Bounding H² instead of H: the Majorana–Hubbard model on a graph of six sites and seven bonds

The γᵢ are Hermitian, with γᵢγⱼ + γⱼγᵢ = 2δᵢⱼ, and act on 8 states, of both fermion parities. A string is a Hermitian product such as iγ₁γ₂, and squares to 1. Enclose the lowest eigenvalue E₀ of
  (a) H = −2iγ₁γ₂ − 2iγ₂γ₃ + 3iγ₃γ₄ + 3iγ₃γ₅ + 3iγ₃γ₆ + 3iγ₄γ₆ + 3iγ₅γ₆ − γ₂γ₃γ₅γ₆
  (b) H = −iγ₁γ₂ + 3iγ₂γ₃ − iγ₃γ₄ − iγ₃γ₅ − iγ₃γ₆ + 2iγ₄γ₆ + 2iγ₅γ₆ + 2γ₁γ₂γ₃γ₆

Bounds are rounded outwards (lower ones down, upper ones up). Percentages come from the rounded numbers as printed.

(a) A sum Σ aP of mutually anticommuting strings squares to Σ a², so it is at least −√(Σ a²). Splitting the terms into such groups,
  −2iγ₁γ₂ − γ₂γ₃γ₅γ₆ ≥ −√(4 + 1) = −√5
  −2iγ₂γ₃ + 3iγ₃γ₄ + 3iγ₃γ₅ + 3iγ₃γ₆ ≥ −√(4 + 9 + 9 + 9) = −√31
  3iγ₄γ₆ + 3iγ₅γ₆ ≥ −√(9 + 9) = −3√2
and E₀ ≥ −3√2 − √5 − √31 ≥ −12.0465.

In H², only commuting pairs leave cross terms:
  2(−2iγ₁γ₂)(3iγ₃γ₄) = 12γ₁γ₂γ₃γ₄
  2(−2iγ₁γ₂)(3iγ₃γ₅) = 12γ₁γ₂γ₃γ₅
  2(−2iγ₁γ₂)(3iγ₃γ₆) = 12γ₁γ₂γ₃γ₆
  2(−2iγ₁γ₂)(3iγ₄γ₆) = 12γ₁γ₂γ₄γ₆
  2(−2iγ₁γ₂)(3iγ₅γ₆) = 12γ₁γ₂γ₅γ₆
  2(−2iγ₂γ₃)(3iγ₄γ₆) = 12γ₂γ₃γ₄γ₆
  2(−2iγ₂γ₃)(3iγ₅γ₆) = 12γ₂γ₃γ₅γ₆
  2(−2iγ₂γ₃)(−γ₂γ₃γ₅γ₆) = −4iγ₅γ₆
  2(3iγ₃γ₄)(3iγ₅γ₆) = −18γ₃γ₄γ₅γ₆
  2(3iγ₃γ₅)(3iγ₄γ₆) = 18γ₃γ₄γ₅γ₆
  2(3iγ₃γ₅)(−γ₂γ₃γ₅γ₆) = 6iγ₂γ₆
  2(3iγ₃γ₆)(−γ₂γ₃γ₅γ₆) = −6iγ₂γ₅
  2(3iγ₅γ₆)(−γ₂γ₃γ₅γ₆) = 6iγ₂γ₃
So H² = 54 + 12γ₁γ₂γ₃γ₄ + 12γ₁γ₂γ₃γ₅ + 12γ₁γ₂γ₃γ₆ + 12γ₁γ₂γ₄γ₆ + 12γ₁γ₂γ₅γ₆ − 6iγ₂γ₅ + 6iγ₂γ₆ + 12γ₂γ₃γ₄γ₆ + 12γ₂γ₃γ₅γ₆ − 4iγ₅γ₆ + 6iγ₂γ₃.

Grouping again,
  6iγ₂γ₃ + 6iγ₂γ₆ ≤ √(36 + 36) = 6√2
  12γ₁γ₂γ₃γ₄ − 6iγ₂γ₅ + 12γ₁γ₂γ₃γ₆ + 12γ₁γ₂γ₄γ₆ + 12γ₂γ₃γ₄γ₆ ≤ √(144 + 36 + 144 + 144 + 144) = 6√17
  12γ₁γ₂γ₃γ₅ + 12γ₁γ₂γ₅γ₆ + 12γ₂γ₃γ₅γ₆ ≤ √(144 + 144 + 144) = 12√3
  −4iγ₅γ₆ ≤ 4
Thus H² ≤ 58 + 6√2 + 12√3 + 6√17 and E₀ ≥ −10.5835.

For an upper bound, start from the state with iγ₁γ₂ = 1, iγ₃γ₄ = iγ₅γ₆ = −1. With c = cos θ and s = sin θ, U = exp(iθG/2) has U†PU = cP + i·sPG if P anticommutes with G. Apply U in turn for
  G = iγ₂γ₄, c₁ = 15/17, s₁ = −8/17
  G = iγ₃γ₅, c₂ = 12/13, s₂ = −5/13
Only products of the fixed strings have nonzero means in the starting state, so ⟨iγ₁γ₂⟩ = c₁ = 15/17, ⟨iγ₂γ₃⟩ = −s₁c₂ = 96/221, ⟨iγ₃γ₄⟩ = −c₁c₂ = −180/221, ⟨iγ₃γ₅⟩ = ⟨iγ₄γ₆⟩ = 0, ⟨iγ₃γ₆⟩ = s₂ = −5/13, ⟨iγ₅γ₆⟩ = −c₂ = −12/13, ⟨γ₂γ₃γ₅γ₆⟩ = −s₁ = 8/17. This gives ⟨H⟩ = −2·(15/17) − 2·(96/221) + 3·(−180/221) + 3·(−5/13) + 3·(−12/13) − 8/17 = −161/17 ≤ −9.4705.

Hence −10.5835 ≤ E₀ ≤ −9.4705, a gap of 12% of the trial energy's depth below the spectrum's mean (at 0). Numerically (uncertified) E₀ ≈ −9.7563, so the lower bound has 74% of the slack.

(b) Grouping the terms,
  3iγ₂γ₃ − iγ₃γ₄ − iγ₃γ₅ − iγ₃γ₆ ≥ −√(9 + 1 + 1 + 1) = −2√3
  2γ₁γ₂γ₃γ₆ + 2iγ₄γ₆ + 2iγ₅γ₆ ≥ −√(4 + 4 + 4) = −2√3
  −iγ₁γ₂ ≥ −1
and E₀ ≥ −1 − 4√3 ≥ −7.9283.

The cross terms are
  2(−iγ₁γ₂)(−iγ₃γ₄) = −2γ₁γ₂γ₃γ₄
  2(−iγ₁γ₂)(−iγ₃γ₅) = −2γ₁γ₂γ₃γ₅
  2(−iγ₁γ₂)(−iγ₃γ₆) = −2γ₁γ₂γ₃γ₆
  2(−iγ₁γ₂)(2iγ₄γ₆) = 4γ₁γ₂γ₄γ₆
  2(−iγ₁γ₂)(2iγ₅γ₆) = 4γ₁γ₂γ₅γ₆
  2(−iγ₁γ₂)(2γ₁γ₂γ₃γ₆) = 4iγ₃γ₆
  2(3iγ₂γ₃)(2iγ₄γ₆) = −12γ₂γ₃γ₄γ₆
  2(3iγ₂γ₃)(2iγ₅γ₆) = −12γ₂γ₃γ₅γ₆
  2(3iγ₂γ₃)(2γ₁γ₂γ₃γ₆) = −12iγ₁γ₆
  2(−iγ₃γ₄)(2iγ₅γ₆) = 4γ₃γ₄γ₅γ₆
  2(−iγ₃γ₅)(2iγ₄γ₆) = −4γ₃γ₄γ₅γ₆
  2(−iγ₃γ₆)(2γ₁γ₂γ₃γ₆) = 4iγ₁γ₂
So H² = 25 − 2γ₁γ₂γ₃γ₄ − 2γ₁γ₂γ₃γ₅ − 2γ₁γ₂γ₃γ₆ + 4γ₁γ₂γ₄γ₆ + 4γ₁γ₂γ₅γ₆ + 4iγ₃γ₆ − 12γ₂γ₃γ₄γ₆ − 12γ₂γ₃γ₅γ₆ − 12iγ₁γ₆ + 4iγ₁γ₂.

Grouping again,
  4iγ₁γ₂ − 12iγ₁γ₆ − 12γ₂γ₃γ₄γ₆ − 12γ₂γ₃γ₅γ₆ ≤ √(16 + 144 + 144 + 144) = 8√7
  −2γ₁γ₂γ₃γ₄ − 2γ₁γ₂γ₃γ₅ − 2γ₁γ₂γ₃γ₆ ≤ √(4 + 4 + 4) = 2√3
  4iγ₃γ₆ + 4γ₁γ₂γ₄γ₆ + 4γ₁γ₂γ₅γ₆ ≤ √(16 + 16 + 16) = 4√3
Thus H² ≤ 25 + 6√3 + 8√7 and E₀ ≥ −7.5206.

For an upper bound, start from the uniform mixture with iγ₂γ₃ = iγ₄γ₆ = −1. Apply U in turn for
  G = iγ₄γ₅, c₁ = 21/29, s₁ = 20/29
  G = γ₁γ₂γ₃γ₄, c₂ = 21/29, s₂ = −20/29
  G = iγ₁γ₃, c₃ = 15/17, s₃ = −8/17
  G = iγ₃γ₆, c₄ = 40/41, s₄ = −9/41
Then ⟨iγ₁γ₂⟩ = −s₃ = 8/17, ⟨iγ₂γ₃⟩ = −c₃c₄ = −600/697, ⟨iγ₃γ₄⟩ = −c₁c₂s₄ = 3969/34481, ⟨iγ₃γ₅⟩ = −s₁s₄ = 180/1189, ⟨iγ₃γ₆⟩ = c₁s₂s₃ = 3360/14297, ⟨iγ₄γ₆⟩ = −c₁c₂c₄ = −17640/34481, ⟨iγ₅γ₆⟩ = −s₁c₄ = −800/1189, ⟨γ₁γ₂γ₃γ₆⟩ = c₁s₂ = −420/841. This gives ⟨H⟩ = −8/17 + 3·(−600/697) − 3969/34481 − 180/1189 − 3360/14297 + 2·(−17640/34481) + 2·(−800/1189) + 2·(−420/841) ≤ −6.9222.

Hence −7.5206 ≤ E₀ ≤ −6.9222, a gap of 8.6% of the trial energy's depth below the spectrum's mean (at 0). Numerically E₀ ≈ −7.0655, so the lower bound has 76% of the slack.